Orientation of bromochloroacetylene in 200 kV/cm and 15 GW/cm²

Treat bromochloroacetylene (SMILES ClC#CBr) as a rigid linear rotor with B = 0.9237 GHz. A static field of 200 kV/cm acts on its dipole of 0.18 D, and a nonresonant laser of 15 GW/cm², polarized along that field, acts on its polarizability anisotropy of 8.8 Å³ (B3LYP/def2-TZVPPD). The coupling is 0.5034 GHz per D·kV/cm and 0.3163 GHz per Å³·GW/cm². In units of B, rounded, with constants dropped and nuclear spin ignored,

H = J² − 19.6 cos θ − 45.2 cos²θ,

where θ is the angle between axis and field. The angular momentum J has projection M = 2 on the field. Bound the lowest energy E in this sector, and its ⟨cos θ⟩. All claims are about this model, not about experiment.

Bounds, including derived ones and the tabulated min U and max U, are rounded outwards (lower ones down, upper ones up). Slacks come from the printed numbers.

Put c = cos θ and write the state's θ dependence as (1 − c²)f(c). Then H takes f to −(1 − c²)f″ + 6cf′ + (6 − 19.6c − 45.2c²)f. Dropping the derivatives gives E ≥ −58.80, from c = 1. The field-free state f = 1 has ⟨c⟩ = 0 and ⟨c²⟩ = 1/7, so E ≤ −0.45.

For f = exp(∫W dc) the local energy is

U = 6 − 19.6c − 45.2c² + 6cW − (1 − c²)(W′ + W²),

and Barta's inequalities put E between its least and greatest values on [−1, 1]. The least is concave in W, so finding a good polynomial W is a convex problem.

W = 3.3 gives U = −4.89 + 0.2c − 34.31c², with minima −39.4 at c = −1 and −39.0 at c = 1.

W = 3.5 + 2.8c gives U = −9.05 − 18.2c − 21.19c² + 19.6c³ + 7.84c⁴, with minima −23.800 at c = −1 and −23.936 at c = 0.79.

W = 4.533 + 2.682c − 1.267c² gives U ≈ −17.2301 − 14.183c − 1.5844c² + 20.9752c³ − 5.8988c⁴ − 6.7962c⁵ + 1.6053c⁶, with minima −23.104 at c = −1, −23.111 at c = 0.71 and −23.112 at c = 1.

In the table, Ritz's upper bound uses a polynomial f of one degree more than W. Degree 25 gives E ≤ −22.98957154, which is 22.5 below the field-free state's energy. Slack is the distance from min U up to that bound, relative to 22.5. The moments are those of the dual optimum, an uncertified distribution on the lowest points of U.

degree of W | min U | slack | max U | Ritz | ⟨c⟩ | ⟨c²⟩ | time
0 | −40 | 76% | −4 | −9 | 0.000 | 1.000 | 30 ms
1 | −23.94 | 4.2% | −5 | −16.3 | 0.718 | 0.623 | 40 ms
2 | −23.12 | 0.58% | −13.1 | −20.3 | 0.760 | 0.607 | 70 ms
3 | −22.9986 | 0.040% | −18.4 | −22.11 | 0.766 | 0.606 | 100 ms
5 | −22.98971 | 0.00062% | −22.33 | −22.946 | 0.766 | 0.606 | 200 ms
7 | −22.9895739 | 1.0×10⁻⁵% | −19.3 | −22.98879 | 0.766 | 0.606 | 400 ms

The state of degree 25 has ⟨c⟩ = 0.766 and ⟨c²⟩ = 0.606. Altogether −22.9895739 ≤ E ≤ −22.98957154, or about −21.24 GHz for bromochloroacetylene. Barta's lower bound is closer than Ritz's upper one at degree 1, 2, 3, 5 and 7. The constant W = 19.6/6 would make U flat, and the bound exact, if the cos²θ coupling were W² ≈ 10.7 in place of 45.2.

E is concave in the coupling x = 19.6 of cos θ, with slope −⟨cos θ⟩. Lower bounds on either side (each from its own W), with the Ritz bound at x (rounded up), therefore enclose the slope. W of degree 0 gives E ≥ −40 at x = −10.4 and E ≥ −47 at 49.6, so (−40 + 22)/30 ≤ ⟨cos θ⟩ ≤ (−22 + 47)/30, or −0.6 ≤ ⟨cos θ⟩ ≤ 0.9. W of degree 1 gives E ≥ −16.9 at x = 9.6 and E ≥ −31.3 at 29.6, so (−16.9 + 22.9)/10 ≤ ⟨cos θ⟩ ≤ (−22.9 + 31.3)/10, or 0.60 ≤ ⟨cos θ⟩ ≤ 0.84. W of degree 7 gives E ≥ −22.9665807 at x = 19.57 and E ≥ −23.0125687 at 19.63, so (−22.9665807 + 22.9895715)/0.03 ≤ ⟨cos θ⟩ ≤ (−22.9895715 + 23.0125687)/0.03, or 0.76636 ≤ ⟨cos θ⟩ ≤ 0.76658. The mean dipole of bromochloroacetylene along the field is between 0.137944 and 0.137985 D.

Gaps and ratios use the printed bounds unless stated. Intermediate decimals and uncertified values are each rounded from full precision. The final lower bound is the table's at degree 7.